Bounds on the charge gap of an acyclic C₁₄H₁₆ hydrocarbon in the Hubbard model

The molecule is C₁₄H₁₆, with the SMILES C=CC=C(C=C)C(=C)C=C(C=C)C=C. Its 14 carbons, numbered in that order, have one π orbital each, and the 13 bonds are 1–2–3–4–5–6, 7–8, 9–10–11–12, 13–14, 4–7, 7–9 and 10–13. The Hamiltonian is H = −t Σ hᵢⱼ + U Σ nᵢ↑nᵢ↓, where hᵢⱼ = Σσ (c†ᵢσ cⱼσ + h.c.) hops along a bond. Here t = 1 and U = 8, so energies are in units of t.

E(N) is the lowest energy of this finite lattice model with N π electrons and any spin. We bound Δ = E(15) + E(13) − 2E(14), the model's ionization energy less its electron affinity.

Bounds are rounded outwards (lower ones down, upper ones up). Differences and percentages come from the printed numbers.

The Hückel levels are ±2.2089, ±1.8905, ±1.3799, ±1.1479, ±1, ±0.4718 and ±0.3204, so 14 free electrons close a shell below a gap of 0.6408. Atom by atom, the frontier orbitals are (0.36, 0.11, −0.32, −0.22, 0.08, 0.24, 0.17, 0.54, −0.27, −0.26, 0.09, 0.29, 0.09, 0.29) at −0.3204 and (0.36, −0.11, −0.32, 0.22, 0.08, −0.24, 0.17, −0.54, 0.27, −0.26, −0.09, 0.29, −0.09, 0.29) at 0.3204. The graph is bipartite, so particle–hole symmetry gives E(15) = E(13) + 8.

energy | N = 13 | N = 14 | N = 15 | second difference
free electrons | −16.5184 | −16.8388 | −16.5184 | 0.6408
least interaction energy | 0 | 0 | 8 | 8
best determinant found (upper bounds) | −4.235 | −3.191 | 3.765 | 5.912
matrix-product state (upper bounds) | −5.963 | −4.354 | 2.037 | 4.782

To prove Δ > 0, lower bounds on E(13) and E(15) must add up to more than 2×(−4.354) = −8.708. For each N we minimize ⟨H⟩ over moments for which ⟨A†B⟩ is a positive semidefinite matrix and ⟨A†(Σnᵢ − N)⟩ = 0, averaging over the symmetry (11↔13, 12↔14), and verify the dual solution in interval arithmetic. For N = 13 and 15 every multiplet has a member with total Sᶻ = ½, so that is fixed too. Rung 0 draws A and B from 1, cᵢσ, nᵢ, nᵢ↑nᵢ↓, cᵢ↑cᵢ↓ and the spins Sᵢ, and each later rung adds a family, all together with adjoints, spin-rotated images and i ↔ j.

rung | added | most moments | seconds | E(13) ≥ | E(14) ≥ | E(15) ≥ | Δ ≥ | Δ ≤
0 | – | 927 | 2.1 | −16.519 | −16.839 | −8.519 | −16.330 | 29.752
1 | nᵢ↓cᵢ↑ on the 14 atoms | 1337 | 3.3 | −7.829 | −5.569 | 0.171 | 1.050 | 7.212
2 | Sᶻᵢcⱼ↑ + S⁻ᵢcⱼ↓ on the 13 bonds | 2722 | 22 | −6.926 | −4.865 | 1.074 | 2.856 | 5.804
3 | Sᵢ×Sⱼ on the 13 bonds | 2952 | 24 | −6.879 | −4.627 | 1.121 | 2.950 | 5.328

Rung 1 is the first to prove Δ > 0. By the last, 14 electrons are favoured over both 13 and 15 for every chemical potential between −4.354 + 6.879 = 2.525 and 1.121 + 4.354 = 5.475. From rung 1 on, the interaction provably widens the free gap of 0.6408. Rung 2 shows that the determinants' 5.912 is too high. The last brackets on the three energies are 0.916, 0.273 and 0.916 wide, which makes that on Δ 2.378 wide, or 50% of the trial states' |Δ|.

Rung 3 gives these bounds when it is told less about the sector.

rung 3 with | E(13) ≥ | E(14) ≥ | E(15) ≥ | Δ ≥ | Δ ≤
no condition on Sᶻ | −6.902 | −4.627 | 1.098 | 2.904 | 5.328
only ⟨Σnᵢ⟩ = N | −6.902 | −4.627 | 1.098 | 2.904 | 5.328

These are some of the last rung's uncertified moments, with the symmetry-averaged trial states' in brackets.

moment | N = 13 | N = 14 | N = 15
⟨n₁⟩ | 0.965 (0.981) | 1.000 (1.000) | 1.035 (1.019)
⟨n₂⟩ | 0.936 (0.961) | 1.000 (1.000) | 1.064 (1.039)
⟨n₃⟩ | 0.907 (0.913) | 1.000 (1.000) | 1.093 (1.087)
⟨n₄⟩ | 0.871 (0.854) | 1.000 (1.000) | 1.129 (1.146)
⟨n₅⟩ | 0.934 (0.954) | 1.000 (1.000) | 1.066 (1.046)
⟨n₆⟩ | 0.969 (0.977) | 1.000 (1.000) | 1.031 (1.023)
⟨n₇⟩ | 0.887 (0.826) | 1.000 (1.000) | 1.113 (1.174)
Σ⟨nᵢ↑nᵢ↓⟩ | 0.400 (0.417) | 0.521 (0.487) | 1.400 (1.417)

For other values of U rung 2 gives:

U | E(13) | E(14) | E(15) | Δ ≥ | trial Δ | Δ ≤
1 | [−13.939, −13.807] | [−13.744, −13.658] | [−12.939, −12.807] | 0.438 | 0.702 | 0.874
2 | [−12.002, −11.653] | [−11.348, −11.101] | [−10.002, −9.653] | 0.198 | 0.896 | 1.390
4 | [−9.434, −8.721] | [−8.089, −7.603] | [−5.434, −4.721] | 0.338 | 1.764 | 2.736
16 | [−5.137, −4.166] | [−2.596, −2.269] | [10.863, 11.834] | 10.264 | 12.206 | 12.860